Ground-state bootstrap of coupled anharmonic modes

On the whole of ℝ², with ħ = 1, H = ½(p_x² + p_y²) + V and
  V = 2x² + 0.5x⁴ + 0.5y² + 0.5y⁴ + 0.1x²y² + 0.25xy² + 0.5y.
Bound the ground energy E₀ on both sides.

Bounds, including derived ones, are rounded outwards (lower ones down, upper ones up). Widths, growth factors and percentages come from the printed numbers, and keep two significant digits.

The partial derivatives of V are
  V_x = 2x³ + 0.2xy² + 0.25y² + 4x
  V_y = 0.2x²y + 2y³ + 0.5xy + y + 0.5
Stationarity, ⟨[H, O]⟩ = 0, gives
  O = xp_x: ⟨p_x²⟩ = 2⟨x⁴⟩ + 0.2⟨x²y²⟩ + 0.25⟨xy²⟩ + 4⟨x²⟩
  O = yp_y: ⟨p_y²⟩ = 0.2⟨x²y²⟩ + 2⟨y⁴⟩ + 0.5⟨xy²⟩ + ⟨y²⟩ + 0.5⟨y⟩
  O = p_x: 2⟨x³⟩ + 0.2⟨xy²⟩ + 0.25⟨y²⟩ + 4⟨x⟩ = 0
  O = p_y: 0.2⟨x²y⟩ + 2⟨y³⟩ + 0.5⟨xy⟩ + ⟨y⟩ + 0.5 = 0
So E₀ = ⟨ε⟩, with ε = 1.5x⁴ + 0.3x²y² + 1.5y⁴ + 0.625xy² + 4x² + y² + 0.75y.

Every state has ⟨O†O⟩ ≥ 0, and the ground state also has ⟨O†[H, O]⟩ ≥ 0, as O cannot lower its energy. For O = ∂_x + W, with a polynomial W, these are ⟨P⟩ ≥ 0 and ⟨N⟩ ≥ 0, where
  P = xV_x + W² − W_x, N = ½V_xx − 2WV_x + 0.5|∇W|², and likewise in the other variables.

From below:
  O = ∂_x + 2.1x + 0.1y²: P₁ = 2x⁴ + 0.2x²y² + 0.01y⁴ + 0.67xy² + 8.41x² − 2.1
  O = ∂_y + 0.3 + 1.3y − 0.2y²: P₂ = 0.2x²y² + 2.04y⁴ + 0.5xy² − 0.52y³ + 2.57y² + 1.68y − 1.21
  ε − 0.5P₁ − 0.5P₂ = 0.5x⁴ + 0.1x²y² + 0.475y⁴ + 0.04xy² + 0.26y³ − 0.205x² − 0.285y² − 0.09y + 1.655
This equals 1.574 + vᵀGv, where the positive pivots of G's Gaussian elimination show that it is a sum of squares:
  v = (y², xy, x², y, 1), G = [0.475, 0, 0.022, 0.13, −0.166; 0, 0.056, 0, 0.02, 0; 0.022, 0, 0.5, 0, −0.1025; 0.13, 0.02, 0, 0.047, −0.045; −0.166, 0, −0.1025, −0.045, 0.081], pivots ≈ 0.48, 0.056, 0.50, 0.0042, 0.0049
Hence E₀ ≥ 1.574.

From above:
  O = ∂_x + 2.4x: N₃ = −9.6x⁴ − 0.96x²y² − 1.2xy² − 16.2x² + 0.1y² + 4.88
  O = ∂_y + 2y: N₄ = −0.8x²y² − 8y⁴ − 2xy² + 0.1x² − y² + 0.25x − 2y + 2.5
  −ε − 0.23N₃ − 0.28N₄ + 0.1V_y = 0.708x⁴ + 0.1448x²y² + 0.74y⁴ + 0.02x²y + 0.211xy² + 0.2y³ − 0.302x² + 0.05xy − 0.743y² − 0.07x − 0.09y − 1.7724
This equals −2.01 + vᵀGv:
  v = (y², x², y, x, 1), G = [0.74, 0.0724, 0.1, 0.1055, −0.381; 0.0724, 0.708, 0.01, 0, −0.175; 0.1, 0.01, 0.019, 0.025, −0.045; 0.1055, 0, 0.025, 0.048, −0.035; −0.381, −0.175, −0.045, −0.035, 0.2376], pivots ≈ 0.74, 0.70, 0.0055, 0.012, 0.0049
Hence E₀ ≤ 2.01.

Give weight 1 to x and y and weight 2 to each momentum. Both conditions, for all O up to a total weight, and stationarity, for products of two such O, form a semidefinite program in the moments. Its least and greatest ⟨H⟩ bound E₀, and its duals are checked exactly. The width between the bounds is relative to the zero-point energy, E₀ − min V ≈ 1.84.

constraints | free moments | lower | upper | width | seconds
⟨V⟩ with position moments only | 14 | −0.1076 | none | — | 0.01
weight 2, without ⟨O†[H, O]⟩ ≥ 0 | 11 | 1.59 | none | — | 0.03
weight 2 (8 operators) | 17 | 1.59 | 1.98 | 0.21 | 0.03
weight 3 (16 operators) | 35 | 1.73415 | 1.7444 | 0.0056 | 0.1
weight 4 (30 operators) | 52 | 1.7351367 | 1.735239 | 5.6×10⁻⁵ | 0.5
weight 5 (50 operators) | 85 | 1.73513960 | 1.73513967 | 3.8×10⁻⁸ | 3

Trial states give E₀ ≤ 1.73560 (Hartree product) and E₀ ≤ 1.73513961 (44 oscillator states a variable). The bootstrap's upper bound passes the first at weight 4.

With constraints left out at weight 4, each bound's distance from the opposite end of the best interval, [1.73513960, 1.73513961], grows by the factor in brackets:

restriction | lower | upper
momenta appear in no product | 1.7317 (×1200) | 1.97 (×2400)
no product of two momenta | 1.735115 (×8.5) | 1.73530 (×1.6)
no O above weight 2 mixes variables | 1.73502 (×41) | 1.73589 (×7.5)
⟨O†O⟩ only without momenta | 1.59 (×50000) | 1.752 (×170)
no O of weight 4 acts on y | 1.73424 (×310) | 1.7427 (×76)

The same constraints bound other means. The further columns are uncertified.

mean of | certified at weight 4 | a loose optimum at weight 2, without ⟨O†[H, O]⟩ ≥ 0 | Hartree product state
x | [−0.01549, −0.01546] | −0.018 | −0.016
y | [−0.18348, −0.18333] | −0.15 | −0.18
x² | [0.21720, 0.21722] | 0.23 | 0.22
y² | [0.33139, 0.33163] | 0.39 | 0.33
xy | [0.005244, 0.005256] | 0.0064 | 0.0029
x⁴ | [0.13686, 0.13690] | 0.055 | 0.14
p_x² | [1.15476, 1.15480] | 1.07 | 1.15

The covariance of x and y is in [0.002401, 0.002422], so they are correlated. The variance of x is at least 0.216, so the dipole sum rule makes its polarizability at least 4 × 0.216² ≥ 0.186. A Gaussian with variances 0.22 and 0.29, centred at (−0.01, −0.18), gives E₀ ≤ 1.74444, above the best upper bound by 0.51% of the zero-point energy.